²⁴F in the p1/2–s1/2–d5/2 shell model with a Gaussian force, spin 6

²⁴F is modelled as three protons and nine neutrons outside an inert ¹²C core, in the finite basis of the orbits 0p1/2, 1s1/2 and 0d5/2 at ε = 0, 3.1 and 3.9 MeV. They interact only through the force v exp(−r₁₂²/(0.8 b)²), for oscillator orbitals of length b, with v = −48, −32, 16 and 80 MeV in triplet-even, singlet-even, triplet-odd and singlet-odd states. Bound E, the lowest of the 6 levels with spin I = 6 and either parity.

Bounds are rounded outwards (lower ones down, upper ones up). Gaps come from the printed numbers.

Diagonal elements of the interaction V, in MeV:
p1/2–p1/2, J = 0, 1: −0.91, −1.94
p1/2–s1/2, J = 0, 1: −2.72, −0.88 (T = 0) and 0.56, −0.23 (T = 1)
p1/2–d5/2, J = 2, 3: −2.29, −1.80 (T = 0) and 0.40, −0.81 (T = 1)
s1/2–s1/2, J = 0, 1: −1.65, −2.47
s1/2–d5/2, J = 2, 3: 0.20, −2.08 (T = 0) and −0.70, 0.34 (T = 1)
d5/2–d5/2, J = 0…5: −1.64, 0.02, −0.29, −0.71, −0.10, −2.24
Between J = 0 pairs in p1/2, s1/2, d5/2, V ≈ [−0.91, −0.35, −1.45; −0.35, −1.65, −0.61; −1.45, −0.61, −1.64].

Average over all determinants of protons (p1/2)² (s1/2)¹, neutrons (p1/2)² (s1/2)² (d5/2)⁵. Pair counts times means of the unrounded V, isospin 0 then 1, are 3·(−1.9359) + 3·(−0.9134) for p1/2–p1/2, 3·(−1.3427) + 9·(−0.0348) for p1/2–s1/2, 5·(−2.0001) + 15·(−0.3069) for p1/2–d5/2, 1.5·(−2.4696) + 1.5·(−1.6464) for s1/2–s1/2, 2.5·(−1.1313) + 12.5·(−0.0886) for s1/2–d5/2 and 10·(−0.2681) for d5/2–d5/2. With Σε = 28.8, this centroid, taken without regard to spin, is −11.48.

H is the sum over 66 pairs of V + (ε₁ + ε₂)/11, whose lowest eigenvalues, with their (J, T), are at least −2.963 (1⁺, 0), −2.660 (0⁺, 1), −2.439 (0⁻, 0), −1.933 (2⁻, 0), −1.882 (3⁺, 0) and −1.789 (1⁺, 0). So E ≥ 66·(−2.963) ≥ −195.56. By Yang's bound one pair state holds at most 12·10/(2·20) = 3 pairs, so filling the multiplets gives E ≥ 9·(−2.963) + 9·(−2.660) + 3·(−2.439) + 15·(−1.933) + 21·(−1.882) + 9·(−1.789) ≥ −142.55.

Minimizing ⟨H⟩ over two-body density matrices that obey necessary conditions gives a lower bound. Coupled to good angular momentum, the matrix has 30 entries, with ⟨I²⟩ = 42 (which fixes the spin only on average) and ⟨T²⟩ ≥ 12. D, Q and G require ⟨O†O⟩ ≥ 0 for O = aa, a†a† and a†a, and T1 and T2 require ⟨O†O + OO†⟩ ≥ 0 for a†a†a† and a†a†a, in blocks labelled by the rank, parity and isospin of O. Where a row's optimum clearly violates a block not yet imposed, one is named. The last row gives up isospin averaging, to fix exactly Z = 3 valence protons.
conditions | blocks, largest size | E ≥ | gap | violated eigenvalue | time
D | 16, 3 | −140.08 | 4150% | G(1⁺, 0): −12 | 20 ms
DQ | 32, 3 | −42.85 | 1140% | G(1⁺, 0): −3.0 | 30 ms
DG | 36, 3 | −20.53 | 449% | Q(0⁻, 0): −0.22 | 40 ms
DQG | 52, 3 | −17.15 | 344% | T2(5/2⁺, 1/2): −0.27 | 50 ms
+T1 | 75, 8 | −13.75 | 239% | T2(1/2⁺, 1/2): −0.14 | 70 ms
+T2 | 102, 24 | −12.02 | 185% | – | 0.2 s
+sharp Z | 110, 48 | −8.73 | 84% | – | 1 s
From above, diagonalization in the better parity sector (4 states, 20 ms) gives −6.03. So −8.73 ≤ E ≤ −6.03 MeV, with the lower bound from the +sharp Z row, whose own certificate isn't printed. Gaps to that upper bound are shares of 3.23 MeV, the depth of V's lowest eigenvalue.

In the trial state, the DQG certificate's squares make up its gap of 11.12 MeV (G 64%, Q 29%, D 7%). Of its 20 G blocks, these matter most. Listed, from unrounded values, are the lowest eigenvalue at the DQ optimum, the MeV lost if the block is dropped, its squares' value in the trial state, and the main transitions in its leading square.
block | eigenvalue | loss | value | transitions
(3⁺, 0) | −1.04 | 5.7 | 1.62 | 54% d5/2→d5/2, 29% d5/2→s1/2, 17% s1/2→d5/2
(1⁺, 0) | −3.00 | 2.3 | 2.99 | 99% p1/2→p1/2
(2⁻, 0) | −0.61 | 0.40 | 0.08 | 98% d5/2→p1/2
(0⁻, 1) | −0.39 | 0.067 | 0.84 | 94% s1/2→p1/2, 6% p1/2→s1/2
(0⁺, 1) | 0.57 | 0.018 | 0.21 | 48% p1/2→p1/2, 39% s1/2→s1/2, 13% d5/2→d5/2
(1⁺, 1) | −0.67 | 0.0055 | 1.40 | 95% p1/2→p1/2

The orbits' occupations (uncertified), and the number of pairs in the fullest J = 0 isotriplet:
optimum | p1/2 | s1/2 | d5/2 | pairs
DQ | 3.26 | 2.00 | 6.74 | 14.00
DQG | 3.89 | 2.12 | 5.99 | 2.98
+T1 | 3.53 | 2.30 | 6.18 | 2.81
+T2 | 3.83 | 2.47 | 5.70 | 2.81
diagonalization | 3.00 | 2.87 | 6.13 | 1.50

The lowest level of each of these spins, with the same H, has these two lower bounds and upper bound:
I | DQG | +T2, proton number fixed exactly | E ≤
0 | −19.22 | −11.20 | −10.45
1 | −19.17 | −11.78 | −11.25
2 | −19.03 | −12.21 | −11.72
3 | −18.80 | −12.46 | −12.32
4 | −18.43 | −11.96 | −11.36
5 | −17.89 | −11.15 | −11.09
6 | −17.15 | −8.73 | −6.03
Above the I = 3 level, I = 2 lies at 0.11 to 0.74, I = 4 lies at 0.36 to 1.10 and I = 1 lies at 0.54 to 1.21 MeV, and I = 0, 5 and 6 lie above it too.